Certifying the spin gap of a C₁₂H₈ dianion with two squares and one hexagon in the Hubbard model

The neutral parent is C₁₂H₈, with the SMILES C=CC1=C2C=CC2=CC2=CC=C12. Its 12 carbons, numbered in that order, have one π orbital each, and the 14 bonds are 1–2–…–12, 3–12, 4–7 and 9–12. The Hamiltonian is H = −t Σ hᵢⱼ + U Σ nᵢ↑nᵢ↓, where hᵢⱼ = Σσ (c†ᵢσ cⱼσ + h.c.) hops along a bond. Here t = 1 and U = 6, so energies are in units of t.

For 14 π electrons in this finite lattice model, E(S) is the lowest energy with total spin S. Which spin lies lowest, and by how much?

Bounds are rounded outwards (lower ones down, upper ones up). Gaps and ratios come from the rounded numbers.

The Hückel levels are ±2.534, ±2, ±1.566, ±0.903, ±0.558 and 0 (twice), so 14 free electrons close a shell below a gap of 0.558. The table has the first four of the six possible spins.

S | multiplets | free electrons | E(S) ≤ (Lanczos vector)
0 | 169,884 | −15.12 | 3.796
1 | 283,140 | −14.56 | 3.976
2 | 141,570 | −13.66 | 4.395
3 | 30,030 | −11.54 | 5.159

The trial states suggest Δ = E(1) − E(0) ≈ 0.180, but a positive lower bound on Δ needs a lower bound on E(1) above 3.796. We minimize ⟨H⟩ over moments for which ⟨A†B⟩ is a positive semidefinite matrix, and verify the dual solution in interval arithmetic. The sector enters as ⟨A†Z⟩ = 0 for Z = Σnᵢ − 14 and the total Sᶻ − S and S⁺, which annihilate a multiplet's top state. Moments are averaged over the symmetry (4↔12, 5↔11, 6↔10, 7↔9). Rung 0 draws A and B from 1, cᵢσ, nᵢ, nᵢ↑nᵢ↓, cᵢ↑cᵢ↓ and the spins Sᵢ, and each later rung adds a family, all together with adjoints, spin-rotated images and i ↔ j.

rung | added | moments | seconds | E(0) ≥ | E(1) ≥ | Δ ≥ | Δ ≤
0 | – | 278 and 506 | 0.8 | −3.123 | −2.565 | −6.361 | 7.099
1 | nᵢ↓cᵢ↑ on the 12 atoms | 388 and 726 | 1.1 | 1.699 | 1.892 | −1.904 | 2.277
2 | Sᶻᵢcⱼ↑ + S⁻ᵢcⱼ↓ on the 14 bonds | 856 and 1694 | 6.4 | 2.863 | 3.022 | −0.774 | 1.113
3 | Sᶻᵢ(nⱼ↓ − ½)cⱼ↑ + S⁻ᵢ(nⱼ↑ − ½)cⱼ↓ on the 14 bonds | 1560 and 3188 | 27 | 3.017 | 3.184 | −0.612 | 0.959

No rung proves Δ > 0: the last leaves 0.792 between the bounds on E(1), which is 4.4 times the expected gap. The differences of each rung's two lower bounds, 0.193, 0.159 and 0.167 from rung 1 on, are only estimates. At rung 2, a rotation-invariant mixture with only ⟨S²⟩ ≥ 2 has 856 moments and gives E(1) ≥ 2.863, a loss of 0.159. Keeping Sᶻ = 1 but dropping the condition on S⁺ gives 3.022, with no loss at these digits.

Some uncertified moments at rung 3, beside the symmetry-averaged trial states', are:

moment | S = 0, optimum | S = 0, trial | S = 1, optimum | S = 1, trial
⟨Sᶻ₁⟩ | 0.000 | 0.000 | 0.151 | 0.185
⟨Sᶻ₂⟩ | 0.000 | 0.000 | −0.020 | −0.069
⟨Sᶻ₃⟩ | 0.000 | 0.000 | 0.057 | 0.078
⟨Sᶻ₄⟩ | 0.000 | 0.000 | 0.090 | 0.152
⟨Sᶻ₅⟩ | 0.000 | 0.000 | 0.101 | 0.005
⟨Sᶻ₆⟩ | 0.000 | 0.000 | 0.131 | 0.220
⟨Sᶻ₇⟩ | 0.000 | 0.000 | 0.050 | −0.010
⟨Sᶻ₈⟩ | 0.000 | 0.000 | 0.068 | 0.071
⟨h₁₂⟩ | 1.013 | 1.083 | 0.972 | 1.017
⟨h₂₃⟩ | 0.840 | 0.640 | 0.892 | 0.817
⟨h₃₄⟩ | 0.833 | 0.892 | 0.792 | 0.761
⟨h₄₅⟩ | 0.815 | 0.723 | 0.806 | 0.781
⟨h₄₇⟩ | 0.675 | 0.599 | 0.674 | 0.613
⟨h₅₆⟩ | 0.887 | 0.878 | 0.822 | 0.769
⟨h₆₇⟩ | 0.801 | 0.706 | 0.804 | 0.682
⟨h₇₈⟩ | 0.927 | 0.962 | 0.893 | 0.944
electrons per orbital at −0.558 | 1.669 | 1.663 | 1.661 | 1.711
electrons per orbital at 0.000 | 1.521 | 1.657 | 1.342 | 1.382
electrons per orbital at 0.558 | 0.717 | 0.571 | 0.912 | 0.947
electrons per orbital at 0.903 | 0.503 | 0.442 | 0.594 | 0.521

For other values of U the first rungs give these lower bounds on Δ.

U | E(0) ≤ | E(1) ≤ | difference | rung 1 | rung 2
1 | −11.200 | −10.771 | 0.429 | 0.114 | 0.272
2 | −7.658 | −7.315 | 0.343 | −0.444 | −0.029
4 | −1.505 | −1.267 | 0.238 | −1.343 | −0.498
8 | 8.616 | 8.761 | 0.145 | −2.248 | −0.930
16 | 26.066 | 26.142 | 0.076 | −2.812 | −1.176